A ground-state bootstrap for a spin-½ chain of period two with YYX, ZX, YY and X terms

Each cell n ∈ ℤ has two spins ½, with Pauli matrices (Xₙ, Yₙ, Zₙ) and (X′ₙ, Y′ₙ, Z′ₙ), and

H = Σₙ [−YₙY′ₙXₙ₊₁ − 0.5 (Z′ₙXₙ₊₁ + X′ₙ) − 0.75 YₙY′ₙ].

Without a trial state, bound ⟨Z′ₙXₙ₊₁⟩ and the energy per cell, e, in every translation-invariant ground state.

Bounds are rounded outwards (lower ones down, upper ones up). Widths and percentages come from the printed bounds.

A ground state is stationary and no local operator A can lower its energy, so ⟨[H, A]⟩ = 0 and ⟨A†[H, A]⟩ ≥ 0. For example,

[H, Xₙ] = 2i(0.75ZₙY′ₙ + ZₙY′ₙXₙ₊₁),
[H, Zₙ] = 2i(0.5Z′ₙ₋₁Yₙ − 0.75XₙY′ₙ + Yₙ₋₁Y′ₙ₋₁Yₙ − XₙY′ₙXₙ₊₁),
[H, X′ₙ] = 2i(0.75YₙZ′ₙ − 0.5Y′ₙXₙ₊₁ + YₙZ′ₙXₙ₊₁),
[H, Z′ₙ] = 2i(0.5Y′ₙ − 0.75YₙX′ₙ − YₙX′ₙXₙ₊₁).

A semidefinite program over locally translation-invariant density matrices on four spins (ordered 1, 1′, 2, …) gives only ⟨Z′ₙXₙ₊₁⟩ ≥ −1. Each line adds one equation, or the real part of one inequality, rescaled and with its strings translated to the origin. It was picked for its gain and brevity, from up to 12 violated ones tried at that step. Its value at the previous optimum and the program's new bound follow. Any last steps that gained almost nothing are left out.
- A = 2Y′₁ + iZ′₁: ⟨10X′₁ + 3Y₁Y′₁ + 8Z′₁X₂ + 4Y₁Y′₁X₂⟩ ≥ 8 (was −8.00), and now ⟨Z′ₙXₙ₊₁⟩ ≥ −0.382.
- A = Y′₁: ⟨Z′₁ − X′₁X₂⟩ = 0 (was −0.99), and now ⟨Z′ₙXₙ₊₁⟩ ≥ −0.329.
- A = Y₁Z′₁: ⟨3X′₁ − 2Y₁Y′₁ + 4X′₁X₂ + 2Z′₁Z₂Z′₂ + 4Y₁Y′₁Z₂Z′₂⟩ = 0 (was 2.01), and now ⟨Z′ₙXₙ₊₁⟩ ≥ −0.320.
- A = Y₁X′₁: ⟨3Z′₁ + 4Z′₁X₂ − 2Y₁Y′₁X₂ − 2Z′₁Z₂X′₂ − 4Y₁Y′₁Z₂X′₂⟩ = 0 (was −2.12), and now ⟨Z′ₙXₙ₊₁⟩ ≥ −0.307.

Starting afresh from ⟨Z′ₙXₙ₊₁⟩ ≤ 1:
- A = Y′₁ + iZ′₁: ⟨4X′₁ + 3Y₁Y′₁ + 2Z′₁X₂ + 4Y₁Y′₁X₂⟩ ≥ 4 (was 2.00), and now ⟨Z′ₙXₙ₊₁⟩ ≤ 0.958.
- A = Y₁X′₁: ⟨3Z′₁ + 4Z′₁X₂ − 2Y₁Y′₁X₂ − 2Z′₁Z₂X′₂ − 4Y₁Y′₁Z₂X′₂⟩ = 0 (was 5.13), and now ⟨Z′ₙXₙ₊₁⟩ ≤ 0.945.
- A = Y₁: ⟨Z′₁Z₂ + 2Y₁Y′₁Z₂⟩ = 0 (was 0.35), and now ⟨Z′ₙXₙ₊₁⟩ ≤ 0.935.
- A = X₁Y′₁: ⟨3Z₁ − 2X₁Z′₁ + 4Z₁X₂ + 2X₁X′₁X₂⟩ = 0 (was −1.29), and now ⟨Z′ₙXₙ₊₁⟩ ≤ 0.932.

Starting afresh from e ≤ 1.574:
- A = Y′₁ + iZ′₁: ⟨4X′₁ + 3Y₁Y′₁ + 2Z′₁X₂ + 4Y₁Y′₁X₂⟩ ≥ 4 (was −7.43), and now e ≤ −0.499.

The state may be averaged over complex conjugation and over the Pauli strings that commute with H, which settles many equations. With the remaining ones that fit the window (for single strings A within it), and the inequalities of all A on k adjacent spins, the bounds are as follows. Widths are those of e, relative to the estimate |e| ≈ 1.50742 from the trial state below.

spins | k | equations | ⟨Z′ₙXₙ₊₁⟩ | e | width / |e| | time
3 | 1 | 8 | −0.320 to 0.944 | −1.646 to −0.499 | 76% | 0.08 s
4 | 1 | 15 | −0.175 to 0.919 | −1.571 to −0.554 | 67% | 0.1 s
5 | 3 | 128 | 0.264 to 0.321 | −1.5091 to −1.439 | 4.7% | 3 s

A matrix-product state of bond dimension 16 has ⟨Z′ₙXₙ₊₁⟩ = 0.2908 and proves e ≤ −1.50742. On five spins:

conditions | ⟨Z′ₙXₙ₊₁⟩
equations only | −0.723 to 0.723
equations, k = 1 | −0.046 to 0.711
equations, k = 2 | 0.161 to 0.593
equations, k = 3 | 0.264 to 0.321
e ≤ −1.50742 only | 0.213 to 0.349
equations, k = 3, e ≤ −1.50742 | 0.279 to 0.295

The interval from commutators, of width 0.057, is 2.4 times narrower than the one from the trial energy, of width 0.136. On five spins positivity alone gives e ≥ −1.5115, and commutators raise that to −1.5091, closing about 59% of its gap to −1.50742. Without a trial state, the best bounds are 0.264 ≤ ⟨Z′ₙXₙ₊₁⟩ ≤ 0.321 and −1.5091 ≤ e ≤ −1.439. They come from the first table's row for five spins. The programs' certificates are not printed.